Do the charges −1, −0.95 and 1.05 bind at masses 1, 0.9 and 1/2?

In the 3D continuum (ħ = 1), three particles with masses 1, 0.9 and 1/2 and charges −1, −0.95 and 1.05 have
H = p₁²/2 + 5p₂²/9 + p₃² + 0.95/r₁₂ − 1.05/r₁₃ − 0.9975/r₂₃.
E is the bottom of the spectrum at zero total momentum.

Final and intermediate bounds are rounded outwards (lower ones down, upper ones up), with their coefficients rounded in the safe direction. Percentages come from the printed numbers.

1. The threshold. The atom 13 has reduced mass 1/3 and energy −0.18375 and the atom 23 has reduced mass 9/28 and energy −0.15991171875, so binding means E < −0.18375. Far away, particle 2 feels −0.0475/r, which guarantees some binding but not how much.

2. One exponential. Any state's mean energy bounds E from above. Put r₁₂ = x + y, r₁₃ = x + z, r₂₃ = y + z, with volume r₁₂r₁₃r₂₃ dx dy dz. For the weight exp(−αx − βy − γz), let Π = αβγ. In units of 1/Π³, the overlap (the integral of 1) is 2(α + β + γ)(αβ + αγ + βγ) − 4Π, and the integral of 1/r₁₂ is 2α²β² + (α + β + γ)Π. By parts, ψ = e^(−F) has ⟨p²⟩ = ⟨∇²F⟩/2. Between two exponentials with exponents a, b and a′, b′ at a particle, its p² gives (a + b)(a′ + b′) − (ab′ + a′b)(1 − cos θ), with θ the angle there, and the integral of 1 − cos θ₁ is 4α²(β + γ). Take ψ = exp(−13r₁₃/2 − r₂₃/2).
ψ² has (α, β, γ) = (13, 1, 14), Π = 182 and overlap 2·28·209 − 4·182 = 10976. 1/r₁₂ gives 2·13² + 5096 = 5434, 1/r₁₃ gives 2·182² + 5096 = 71344 and 1/r₂₃ gives 2·14² + 5096 = 5488.
Then p₁² gives (13/2)·71344 = 463736, p₂² gives (1/2)·5488 = 2744 and p₃² gives (13/2)·71344 + (1/2)·5488 = 466480. The kinetic energy is (1/2)·463736 + (5/9)·2744 + 466480 = 6298852/9 and the net attraction is −0.95·5434 + 1.05·71344 + 0.9975·5488 = 75223.18.
Multiplying the exponents by λ gives ⟨H⟩ ≤ 63.7639λ² − 6.85342λ. At λ ≈ 0.05374, E ≤ −6.85342²/(4·63.7639) ≤ −0.18415. That is 0.22% below −0.18375.

3. Two exponentials. Take ψ = φ + 0.8χ, with φ = exp(r₁₂ − 5r₁₃ − 9r₂₃) and χ = exp(−r₁₂ − 9r₁₃ − r₂₃).
φ² has (α, β, γ) = (8, 16, 28), Π = 3584 and overlap 2·52·800 − 4·3584 = 68864. 1/r₁₂ gives 2·128² + 186368 = 219136, 1/r₁₃ gives 2·224² + 186368 = 286720 and 1/r₂₃ gives 2·448² + 186368 = 587776.
Then p₁² gives −219136 + 5·286720 = 1214464, p₂² gives −219136 + 9·587776 = 5070848 and p₃² gives 5·286720 + 9·587776 = 6723584. The kinetic energy is (1/2)·1214464 + (5/9)·5070848 + 6723584 = 91331584/9 and the net attraction is −0.95·219136 + 1.05·286720 + 0.9975·587776 = 679183.36.
φχ has (α, β, γ) = (14, 10, 24), Π = 3360 and overlap 2·48·716 − 4·3360 = 55296. 1/r₁₂ gives 2·140² + 161280 = 200480, 1/r₁₃ gives 2·336² + 161280 = 387072 and 1/r₂₃ gives 2·240² + 161280 = 276480. The three 1 − cos θ give 26656, 15200 and 55296.
Then p₁² gives 40·55296 + 4·26656 = 2318464, p₂² gives 16·55296 − 8·15200 = 763136 and p₃² gives 140·55296 − 86·55296 = 2985984. The kinetic energy is (1/2)·2318464 + (5/9)·763136 + 2985984 = 41122624/9 and the net attraction is −0.95·200480 + 1.05·387072 + 0.9975·276480 = 491758.4.
χ² has (α, β, γ) = (20, 4, 20), Π = 1600 and overlap 2·44·560 − 4·1600 = 42880. 1/r₁₂ gives 2·80² + 70400 = 83200, 1/r₁₃ gives 2·400² + 70400 = 390400 and 1/r₂₃ gives 2·80² + 70400 = 83200.
Then p₁² gives 83200 + 9·390400 = 3596800, p₂² gives 83200 + 83200 = 166400 and p₃² gives 9·390400 + 83200 = 3596800. The kinetic energy is (1/2)·3596800 + (5/9)·166400 + 3596800 = 49388800/9 and the net attraction is −0.95·83200 + 1.05·390400 + 0.9975·83200 = 413872.
Relative to φ², the other two have the weights 1.6·(16/15)³ ≈ 1.941807 and 0.64·(56/25)³ ≈ 7.193231. The sums are about 484684 for the norm, 58494300 for the kinetic energy and 4611160 for the attraction.
Multiplying the exponents by λ gives ⟨H⟩ ≤ 120.686λ² − 9.51374λ. At λ ≈ 0.03942, E ≤ −9.51374²/(4·120.686) ≤ −0.18749.

Result: E ≤ −0.18749. The system is bound by at least 0.18749 − 0.18375 = 0.00374, or about 2.0% of the atom's binding energy. A large basis gives −0.19203 (uncertified), so the proof finds about 45% of the binding.
Step 3's state has ⟨1/r₁₂⟩ ≤ 0.0982, ⟨1/r₁₃⟩ ≈ 0.313 and ⟨1/r₂₃⟩ ≈ 0.140. So it stays below −0.18375 while the coefficient of 1/r₁₂ is under 0.95 + 0.00374/0.0982 ≥ 0.988.

Second case. Three particles with masses 1, 0.9 and 1/2 and charges −1, −1.05 and 1.05 have
H = p₁²/2 + 5p₂²/9 + p₃² + 1.05/r₁₂ − 1.05/r₁₃ − 1.1025/r₂₃.

1. The threshold. The atom 13 has reduced mass 1/3 and energy −0.18375 and the atom 23 has reduced mass 9/28 and energy −0.19534921875, so binding means E < −0.19534921875.

2. One exponential. Take ψ = exp(−r₁₃/2 − 13r₂₃/2).
ψ² has (α, β, γ) = (1, 13, 14), Π = 182 and overlap 2·28·209 − 4·182 = 10976. 1/r₁₂ gives 2·13² + 5096 = 5434, 1/r₁₃ gives 2·14² + 5096 = 5488 and 1/r₂₃ gives 2·182² + 5096 = 71344.
Then p₁² gives (1/2)·5488 = 2744, p₂² gives (13/2)·71344 = 463736 and p₃² gives (1/2)·5488 + (13/2)·71344 = 466480. The kinetic energy is (1/2)·2744 + (5/9)·463736 + 466480 = 6529348/9 and the net attraction is −1.05·5434 + 1.05·5488 + 1.1025·71344 = 78713.46.
Multiplying the exponents by λ gives ⟨H⟩ ≤ 66.0973λ² − 7.17141λ. At λ ≈ 0.05425, E ≤ −7.17141²/(4·66.0973) ≤ −0.19452. That is 0.42% above −0.19534921875.

3. Two exponentials. Take ψ = φ + 0.8χ, with φ = exp(−9r₁₃ − 3r₂₃) and χ = exp(−2r₁₃ − 9r₂₃).
φ² has (α, β, γ) = (18, 6, 24), Π = 2592 and overlap 2·48·684 − 4·2592 = 55296. 1/r₁₂ gives 2·108² + 124416 = 147744, 1/r₁₃ gives 2·432² + 124416 = 497664 and 1/r₂₃ gives 2·144² + 124416 = 165888.
Then p₁² gives 9·497664 = 4478976, p₂² gives 3·165888 = 497664 and p₃² gives 9·497664 + 3·165888 = 4976640. The kinetic energy is (1/2)·4478976 + (5/9)·497664 + 4976640 = 7492608 and the net attraction is −1.05·147744 + 1.05·497664 + 1.1025·165888 = 550307.52.
φχ has (α, β, γ) = (11, 12, 23), Π = 3036 and overlap 2·46·661 − 4·3036 = 48668. 1/r₁₂ gives 2·132² + 139656 = 174504, 1/r₁₃ gives 2·253² + 139656 = 267674 and 1/r₂₃ gives 2·276² + 139656 = 292008. The three 1 − cos θ give 16940, 19584 and 48668.
Then p₁² gives 18·48668 = 876024, p₂² gives 27·48668 = 1314036 and p₃² gives 132·48668 − 87·48668 = 2190060. The kinetic energy is (1/2)·876024 + (5/9)·1314036 + 2190060 = 3358092 and the net attraction is −1.05·174504 + 1.05·267674 + 1.1025·292008 = 419767.32.
χ² has (α, β, γ) = (4, 18, 22), Π = 1584 and overlap 2·44·556 − 4·1584 = 42592. 1/r₁₂ gives 2·72² + 69696 = 80064, 1/r₁₃ gives 2·88² + 69696 = 85184 and 1/r₂₃ gives 2·396² + 69696 = 383328.
Then p₁² gives 2·85184 = 170368, p₂² gives 9·383328 = 3449952 and p₃² gives 2·85184 + 9·383328 = 3620320. The kinetic energy is (1/2)·170368 + (5/9)·3449952 + 3620320 = 5622144 and the net attraction is −1.05·80064 + 1.05·85184 + 1.1025·383328 = 427995.12.
Relative to φ², the other two have the weights 1.6·(216/253)³ ≈ 0.99567975 and 0.64·(18/11)³ ≈ 2.8042675. The sums are about 223193.1 for the norm, 26602190 for the kinetic energy and 2168474 for the attraction.
Multiplying the exponents by λ gives ⟨H⟩ ≤ 119.190λ² − 9.71568λ. At λ ≈ 0.04076, E ≤ −9.71568²/(4·119.190) ≤ −0.19799.

Result: E ≤ −0.19799. The system is bound by at least 0.19799 − 0.19534921875 ≥ 0.00264, or about 1.4% of the atom's binding energy, which step 2's state missed. A large basis gives −0.20373 (uncertified), so the proof finds about 32% of the binding.
Step 3's state has ⟨1/r₁₂⟩ ≤ 0.0998, ⟨1/r₁₃⟩ ≈ 0.183 and ⟨1/r₂₃⟩ ≈ 0.280. So it stays below −0.19534921875 while the coefficient of 1/r₁₂ is under 1.05 + 0.00264/0.0998 ≥ 1.076.